Ground-state energy in the plane of jellium with the softened repulsion 1/√(r² + 1)

Identical classical particles lie in the plane at mean density 1, with the pair energy v(r) = 1/√(r² + 1). A uniform neutralizing background removes the k = 0 Fourier component. Bound e₀, the infimum of the energy per particle e over all periodic configurations, with any cell and any number of particles in it.

Bounds are rounded outwards (lower ones down, upper ones up). Gaps come from the printed bounds.

The potential is a mixture of Gaussians, v = ∫ exp(−τr²) dμ with dμ = τ^(−1/2) exp(−τ) dτ/√π. Each is positive and has a positive transform, so it contributes at least the larger of 0 and [(π/τ) − 1]/2, before the background is subtracted. So split v at τ = π into the narrow part s and the wide part w, with ŵ(k) = ∫₀^π (π/τ) exp(−π²k²/τ) dμ. Poisson summation gives
e = b + ½ Σ n s(r) + ½ Σ m ŵ(k),
where n is the mean number of partners at distance r, m ≥ 0 is the Bragg intensity at |k| > 0 (1 for each reciprocal vector of a lattice), and transforms use exp(−2πik·x). Both sums are nonnegative, as in Onsager's argument, so e₀ ≥ b = [−ŝ(0) − w(0)]/2 ≈ (−0.0098428 − 0.9878111)/2, which rounds down to −0.4988270.

Crystals, with both sums taken over all shells and their tails bounded:
crystal | first two r (n) | ½ Σ n s | first two k (m) | ½ Σ m ŵ | e, at most
triangular | 1.075 (6), 1.861 (6) | 0.000478 | 1.075 (6), 1.861 (6) | 0.001628 | −0.496721
square | 1 (4), 1.414 (4) | 0.000572 | 1 (4), 1.414 (4) | 0.002191 | −0.496064
honeycomb | 0.877 (3), 1.52 (6) | 0.000972 | 0.76 (1.5), 1.316 (6) | 0.006814 | −0.491041
kagome | 0.931 (4), 1.612 (4) | 0.0009053 | 0.62 (0.67), 1.075 (0.67) | 0.0101922 | −0.487729
Carried to more digits, the first has e ≤ −0.4967213553038.

The sums can't both be small. For any radial Schwartz function g, Σ n g(r) − Σ m ĝ(k) = ĝ(0) − g(0), so g ≤ s and ĝ ≥ −ŵ give Cohn and Kumar's bound e₀ ≥ b + [ĝ(0) − g(0)]/2. One shell, the same in r and k, satisfies this identity for every cubic in x = πr² times e⁻ˣ if 2x² − 9x + 6 = 0 and n = m = eˣ/(2x − 1). The larger root is x = 3.686, so r = 1.0832 and n = 6.260. A cubic can thus gain at most (6.260/2)(0.0001490 + 0.0005005), which rounds up to 0.00204. With x = πr² and y = πk², the transform takes x, x², x³ times e⁻ˣ to 1 − y, 2 − 4y + y², 6 − 18y + 9y² − y³ times e⁻ʸ. So
g = (−0.0129 + 0.0004813x + 0.004126x² − 0.0007791x³) e⁻ˣ has
ĝ = (−0.0088413 − 0.0029615y − 0.0028859y² + 0.0007791y³) e⁻ʸ.
Interval arithmetic proves both inequalities for this pair, which gains 0.00202935: e₀ ≥ −0.496798.

Optimized polynomials, verified in the same way. Gaps are relative to the correlation energy, 0.4967, by which the upper bound undercuts the 0 of uncorrelated particles. The shells (uncertified) are the first with a weight over 0.001 in the relaxed optimum, the cheapest n, m ≥ 0 that obey Poisson's formula to that degree. No configuration need have them.
degree | r (n) | k (m) | lower bound | gap | seconds
3 | 1.083 (6.26) | 1.083 (6.26) | −0.4967943 | 0.015% | 0.09
7 | 1.075 (6.03), 1.92 (9.31) | 1.075 (6.03), 1.92 (9.31) | −0.49672865 | 0.0015% | 0.1
11 | 1.075 (6.01), 1.884 (7.32) | 1.075 (6.01), 1.884 (7.32) | −0.49672356 | 0.00044% | 0.2
19 | 1.075 (6), 1.861 (6) | 1.075 (6), 1.861 (6) | −0.4967213600 | 9.5×10⁻⁷% | 0.4
31 | 1.075 (6), 1.861 (6) | 1.075 (6), 1.861 (6) | −0.4967213553131 | 1.9×10⁻⁹% | 0.4
So −0.4967213553131 ≤ e₀ ≤ −0.4967213553038.

With the g of degree 31, Σ n (s − g) is at most twice the gap of 9.3×10⁻¹² in any configuration at least as good as the best crystal here. For r ≤ 0.85, s − g ≥ 0.00072, so a particle averages at most 2.6×10⁻⁸ partners there, where an ideal gas has 2.3. For r ≤ 0.95, s − g ≥ 0.00016, so a particle averages at most 1.2×10⁻⁷ partners there, where an ideal gas has 2.8. For 1.25 ≤ r ≤ 1.55, s − g ≥ 3.8×10⁻⁵, so a particle averages at most 4.9×10⁻⁷ partners there, where an ideal gas has 2.6.